Is there a complete gap above band 1 of a hexagonal lattice with space group P6mm?

An atom in the infinite continuum has H = −∇² + V with

V = −0.4 cos z + 0.3 [cos x + cos y + cos(x − y)] sin z.

The coordinates are the phases bᵢ·r of the cell's reciprocal basis, so ∇² = ∂x² + ∂x∂y + ∂y² + 0.5∂z², with energies in units of ħ²b₁²/2m. Reciprocal vectors G = (h, j, l) have integer entries, and |G|² = h² + hj + j² + 0.5l². Bound Δ = min E₂(k) − max E₁(k), over the whole Brillouin zone of the primitive cell.

Bounds are rounded outwards (lower ones down, upper ones up), and squared distances are rounded up. Percentages and bounds on Δ come from the printed numbers, unless marked “before rounding” or “by slope”.

Term by term V ≥ −(0.4×1 + 0.3×3) = −1.3, and subdividing the cell proves V ≥ v = −0.985.

Symmetry and time reversal leave 1/24 of the zone, a polyhedron with corners Γ = (0, 0, 0), A = (0, 0, 1/2), M = (1/2, 0, 0), K = (1/3, 1/3, 0), L = (1/2, 0, 1/2) and H = (1/3, 1/3, 1/2), where |k|² ≤ 11/24. Plane waves up to a cutoff give upper bounds. On the rest H(k) ≥ d(G) = (|G| − |k|max)² − 0.985. If every d exceeds 0.4, subtracting Σ V|G⟩⟨G|V/(d − 0.4) over them (Schur) gives a lower matrix, whose levels below 0.4 are lower bounds at every k. Where a coarse search puts the edges, the two matrices give:

G² up to | waves | least d | E₁ at H | E₂ at M
2 | 23 | (√3 − 0.677)² − 0.985 ≈ 0.1 | ≤ 0.1562, no lower bound | ≤ 0.1009, no lower bound
4.5 | 73 | (√5 − 0.677)² − 0.985 ≈ 1.4 | [0.1162, 0.1265] | [0.0896, 0.0918]
7.5 | 157 | (√8 − 0.677)² − 0.985 ≈ 3.6 | [0.122355, 0.122452] | [0.091073, 0.091091]
11.5 | 273 | (√12 − 0.677)² − 0.985 ≈ 6.8 | [0.1223871, 0.1223882] | [0.0910805, 0.0910807]

With 273 waves, the symmetry points and corners show that Δ ≤ 0.0911 − 0.1223 = −0.0312:

k | levels for V = 0 | E₁ | E₂
Γ | 0, 1/2 (×2) | [−0.1678, −0.1677] | [0.3329, 0.3330]
A | 1/8 (×2) | [−0.1443, −0.1442] | [0.1942, 0.1943]
M | 1/4 (×2) | [0.0516, 0.0517] | [0.0910, 0.0911]
K | 1/3 (×3) | [0.1075, 0.1076] | [0.1738, 0.1739]
L | 3/8 (×4) | [0.0709, 0.0710] | [0.1119, 0.1120]
H | 11/24 (×6) | [0.1223, 0.1224] | [0.1947, 0.1948]

In between, use that H(k) − |k|² is affine in k. Cut the domain into eight cells and freeze the lowest state of each centre. Its energy is at least E₁ and convex in k, so the corners prove E₁ ≤ 0.1865:

corners (worst 6 cells) | top Ritz value there
(1/6, 1/6, 1/4), M, L, H | −0.0619, 0.1084, 0.1093, 0.1865
(1/6, 1/6, 1/4), (5/12, 1/6, 1/4), (1/3, 1/3, 1/4), H | −0.0532, 0.0946, 0.1473, 0.1781
(1/6, 1/6, 1/4), A, L, H | −0.0534, −0.1332, 0.0978, 0.1774
Γ, M, K, (1/6, 1/6, 1/4) | −0.1598, 0.0742, 0.1544, −0.0644
(1/6, 1/6, 1/4), (5/12, 1/6, 1/4), K, (1/3, 1/3, 1/4) | −0.0567, 0.0946, 0.1500, 0.1482
(1/6, 1/6, 1/4), M, K, (5/12, 1/6, 1/4) | −0.0594, 0.0723, 0.1477, 0.0997

For E₂, cut the domain afresh, and in each cell add to the lower matrix a large multiple of the projector on the centre's lowest state. That has rank one, so the least eigenvalue μ is still at most E₂. For any point c, μ − |k − c|² is concave in k, so its least value at the corners bounds the whole cell. With rounded entries this gives E₂ ≥ 0.0558:

corners (worst 6 cells) | μ there | c | squared distance to c | least difference
(1/6, 1/6, 1/4), M, L, (5/12, 1/6, 1/4) | 0.2692, 0.0779, 0.0982, 0.1071 | (0.5, 0, 0.21) | 0.0842, 0.0221, 0.0421, 0.0217 | 0.0558
(1/6, 1/6, 1/4), M, K, H | 0.2659, 0.0785, 0.1431, 0.1613 | (0.45, 0.1, 0.15) | 0.0709, 0.0188, 0.0521, 0.1021 | 0.0592
Γ, A, L, H | 0.2844, 0.1838, 0.0931, 0.1499 | (0.31, 0.05, 0.45) | 0.2154, 0.1154, 0.0304, 0.0887 | 0.0612
(1/4, 0, 1/4), M, (1/2, 0, 1/4), (1/6, 1/6, 1/4) | 0.2681, 0.0746, 0.0841, 0.2710 | (0.5, 0, 0.09) | 0.0753, 0.0041, 0.0128, 0.0962 | 0.0705
Γ, M, K, (1/6, 1/6, 1/4) | 0.3318, 0.0735, 0.1340, 0.2658 | (0.48, 0.05, 0) | 0.2569, 0.0019, 0.0603, 0.1065 | 0.0716
Γ, M, (1/4, 0, 1/4), (1/6, 1/6, 1/4) | 0.3289, 0.0729, 0.2661, 0.2691 | M | 0.2500, 0, 0.0938, 0.1146 | 0.0729

Conversely, E₁ ≥ 0.1223871 at H and E₂ ≤ 0.0910807 at M, so Δ ≤ −0.0313064. The slack is the distance to that, as a share of its size. Now bisect the worst cell repeatedly, each half keeping its parent's bound if that is better. Here the corner values and distances aren't rounded. For comparison, the last column uses only that √(E + 0.985) has slope at most 1 in k, with at least as many cells.

cells | max E₁ ≤ | min E₂ ≥ | Δ ≥ | slack | time | Δ ≥, by slope
3 + 3 | 0.2385 | 0.0506 | −0.1879 | 500% | 0.4 s | −1.5223
8 + 8 | 0.1865 | 0.0559 | −0.1306 | 317% | 1.5 s | −1.0787
40 + 40 | 0.1487 | 0.0786 | −0.0701 | 124% | 9.0 s | −0.5771
200 + 200 | 0.1256 | 0.0881 | −0.0375 | 20% | 45 s | −0.2854
800 + 800 | 0.122389 | 0.090997 | −0.031392 | 0.27% | 190 s | −0.1446

So −0.031392 ≤ Δ ≤ −0.0313064, and the bands overlap. Before rounding, the cutoff's uncertainty in the two levels behind the upper bound makes up 1.2% of this interval. Discarding the cells whose bounds rule them out puts the maximum within 0.0042 of H and the minimum within 0.084 of M, up to symmetry, so the overlap is indirect.

The same proof at other depths gives:

V scaled by | max E₁ | min E₂ | Δ
0.5 | [0.3096, 0.3105] | [0.1978, 0.1979] | [−0.1127, −0.1117]
1 | [0.1223871, 0.122389] | [0.090997, 0.0910807] | [−0.031392, −0.0313064]
1.5 | [−0.0950, −0.0910] | [−0.0581, −0.0551] | [0.0329, 0.0399]
2 | [−0.3370, −0.3323] | [−0.2214, −0.2192] | [0.1109, 0.1178]

The gap opens between 1 and 1.5 times this depth.